Weighted cluster bounds for the Kondo–Hubbard model on the stacked Lieb lattice at n = 1

Spin-½ electrons move on an infinite three-dimensional lattice with sites A, B and C in each cell. Each site i also has a localized spin ½, labelled i′. Each cell's bonds, with the far end's cell offset in brackets, are of three types:
  α: A–B, A–C, B–A(1,0,0), C–A(0,1,0), with t = 1
  β (between layers): A–A(0,0,1), with t = 0.5
  γ (between layers): B–B(0,0,1), C–C(0,0,1), with t = 0.5
Coordination numbers are 6 for A, and 4 for B and C.

  H = −Σ_bonds t T_ij + Σ_sites [(U/2) q_i² + J_K S_i·S_i′],

with T_ij = Σ_σ (c†_iσ c_jσ + h.c.), q_i = n_i − 1 and S_i the spin at i. Here U = 16 and J_K = 1.5. There is n = 1 electron per site, and e is the ground-state energy per site. How well do clusters of 2 to 5 sites, and stars, bound e from below?

Bounds are rounded outwards (lower ones down, upper ones up), and levels are rounded down unless marked “about”. Unless stated otherwise, gaps and percentages come from the printed numbers.

Single bonds. Sharing each site's terms equally among its bonds writes H as a sum of two-site operators h.
  α, 4 per cell (1 = A, 2 = B): h = −T_12 + 0.25 S_1·S_1′ + (4/3) q_1² + 0.375 S_2·S_2′ + 2 q_2². With N = 0 to 4 electrons the lowest levels are 10/3, 0.4123, −1.0218, 0.4123 and 10/3.
  β, 1 per cell (1 = A, 2 = A): h = −0.5 T_12 + 0.25(S_1·S_1′ + S_2·S_2′) + (4/3)(q_1² + q_2²). The levels are 8/3, 61/48 − 0.125√21 ≥ 0.6980, −0.5018, 61/48 − 0.125√21 ≥ 0.6980 and 8/3.
  γ, 2 per cell (1 = B, 2 = B): h = −0.5 T_12 + 0.375(S_1·S_1′ + S_2·S_2′) + 2(q_1² + q_2²). The levels are 4, 61/32 − 0.0625√97 ≥ 1.2906, −0.6299, 61/32 − 0.0625√97 ≥ 1.2906 and 4.
The minima add, so e ≥ [4 × (−1.0218) − 0.5018 + 2 × (−0.6299)]/3 = −1.9496.

Stars. Give each site its own terms and half of each of its bonds. Its neighbours then enter through a single orbital 2, with hopping ½√(Σt²).
  A: Σt² = 4 × 1² + 2 × 0.5², so h = −√1.125 T_12 + 1.5 S_1·S_1′ + 8 q_1², with lowest levels 8, −1.2467, 3.625 − 0.25√385 ≥ −1.2804, −1.2467 and 8 for N = 0 to 4.
  B and C: Σt² = 2 × 1² + 2 × 0.5², so h = −√0.625 T_12 + 1.5 S_1·S_1′ + 8 q_1², with lowest levels 8, −1.1930, −1.2030, −1.1930 and 8 for N = 0 to 4.
So e ≥ [−1.2804 + 2 × (−1.2030)]/3 = −1.2288.

Upper bounds come from trial states. Uncorrelated sites, filled at random so as to minimize just the on-site terms, have energy −1.125. A Fermi sea among frozen local spins (hardly any net spin) gives e ≤ −0.5611. Separate rods holding 1/2 of the bonds, in matrix-product states of bond dimension 120, give e ≤ −1.1925. A gap is the distance from a lower bound to −1.1925, relative to the energy −1.125 + 1.1925 = 0.0675 gained over the uncorrelated sites.

Anderson's clusters. Averaging a ground state over the lattice's symmetries keeps its energy and gives equivalent terms equal means. The equivalent sites are B ~ C. So if a cluster operator h has the same total coefficient, for each type of term, as one cell of H, then 3e = ⟨h⟩, which is at least the lowest level λ of h over all sectors of particle number and Sᶻ. Particle–hole symmetry makes a chemical potential unnecessary. A cluster's means refer to the lowest state of h, or to a mixture if there are several. Several clusters (I, II, …) may share h, and then their λ add. In equal sharing, each of them counts once for every symmetric copy that it has per cell. The table gives the lower bound on e when each total is shared equally, and when the shares are optimized. Sites are named by position, so B100 is site B of cell (1,0,0).
row | sites | shape | bonds | largest sector | equal weights | optimized | gap | seconds
(a) | A000 B000 A001; A000 B000 B001 | path; path | 1α 1β; 1α 1γ | 56 | −1.7252 | −1.4469 | 377% | 0.2
(b) | A000 B000 A001 B001 | 4-ring | 2α 1β 1γ | 346 | −1.4309 | −1.4309 | 353% | <0.1
(c) | A000 B000 C000 A001 B001 | 4-ring, one dangling site | 3α 1β 1γ | 2252 | −1.3826 | −1.3374 | 215% | 3
(d) | A000 B000 A001 B001 B002 | 4-ring, one dangling site | 2α 1β 2γ | 2252 | −1.5720 | −1.4220 | 340% | 6
With equal weights (d) loses to some smaller cluster. No row reaches the star bound.

Number the sites as listed, from 1. Row (a) has bonds α 12, β 13 in I and α 12, γ 23 in II. In its certificate, h is the sum over rows of the coefficient times the average of the operators.
operators | equal share | mean at equal shares (uncertified) | optimized coefficient, rounded
T_ij on α bonds, total −4:
  I: T_12 | 1/2 | 1.10 | −1.27
  II: T_12 | 1/2 | 1.11 | −2.73
S_i·S_i′ on A, total 1.5:
  I: S_1·S_1′ | 1/3 | −0.42 | 1.17
  I: S_3·S_3′ | 1/3 | −0.74 | 0
  II: S_1·S_1′ | 1/3 | −0.42 | 0.33
q_i² on A, total 8:
  I: q_1² | 1/3 | 0.12 | 6.63
  I: q_3² | 1/3 | 0.01 | 0
  II: q_1² | 1/3 | 0.11 | 1.37
S_i·S_i′ on B and C, total 3:
  I: S_2·S_2′ | 1/3 | −0.42 | 0.24
  II: S_2·S_2′ | 1/3 | −0.41 | 2.76
  II: S_3·S_3′ | 1/3 | −0.74 | 0
q_i² on B and C, total 16:
  I: q_2² | 1/3 | 0.11 | 1.02
  II: q_2² | 1/3 | 0.12 | 14.99
  II: q_3² | 1/3 | 0.01 | −0.01
The terms that leave no choice add −0.5 T_13 on I; −T_23 on II.
With 0, 1, 2, … electrons the lowest levels are about 7.65, −0.13, −1.365, −1.370, −1.365, −0.13, 7.65 on I; 16.35, −1.23, −2.974, −2.971, −2.974, −1.23, 16.35 on II. The proved minima give e ≥ [−1.3696 − 2.9741]/3 = −1.4479. A separate certificate, not shown, has less rounded coefficients, and its own minima over all particle numbers give −1.4469. Equal weights let ⟨S_2·S_2′⟩ in II exceed ⟨S_3·S_3′⟩ in II by 0.33, and the optimum brings both to about −0.64.

Reweighting (a) gains 0.2783, or 52% of its gap at equal weights. By the unrounded bounds of separate runs, reweighting only q_i² gives 78% of that gain, only S_i·S_i′ gives 43% and only T_ij gives under 1%. Reweighting all but q_i² gives 43%, all but S_i·S_i′ gives 79% and all but T_ij gives 97%.

The gap 0.2544 of (a) splits among the terms of H by the difference of their uncertified means:
term | coefficient per site | mean in the bound | in the best trial state | part of the gap
T_ij on α bonds | −4/3 | 0.5688 | 0.1070 | 0.616
T_ij on β bonds | −1/6 | 0.2044 | 0.0000 | 0.034
T_ij on γ bonds | −1/3 | 0.1850 | 0.0000 | 0.062
S_i·S_i′ on A | 0.5 | −0.6373 | −0.7375 | −0.050
q_i² on A | 8/3 | 0.0465 | 0.0116 | −0.093
S_i·S_i′ on B and C | 1 | −0.6401 | −0.7437 | −0.104
q_i² on B and C | 16/3 | 0.0454 | 0.0059 | −0.211

Result: −1.2288 ≤ e ≤ −1.1925, a gap of 54%. The lower bound comes from the stars, as worked above.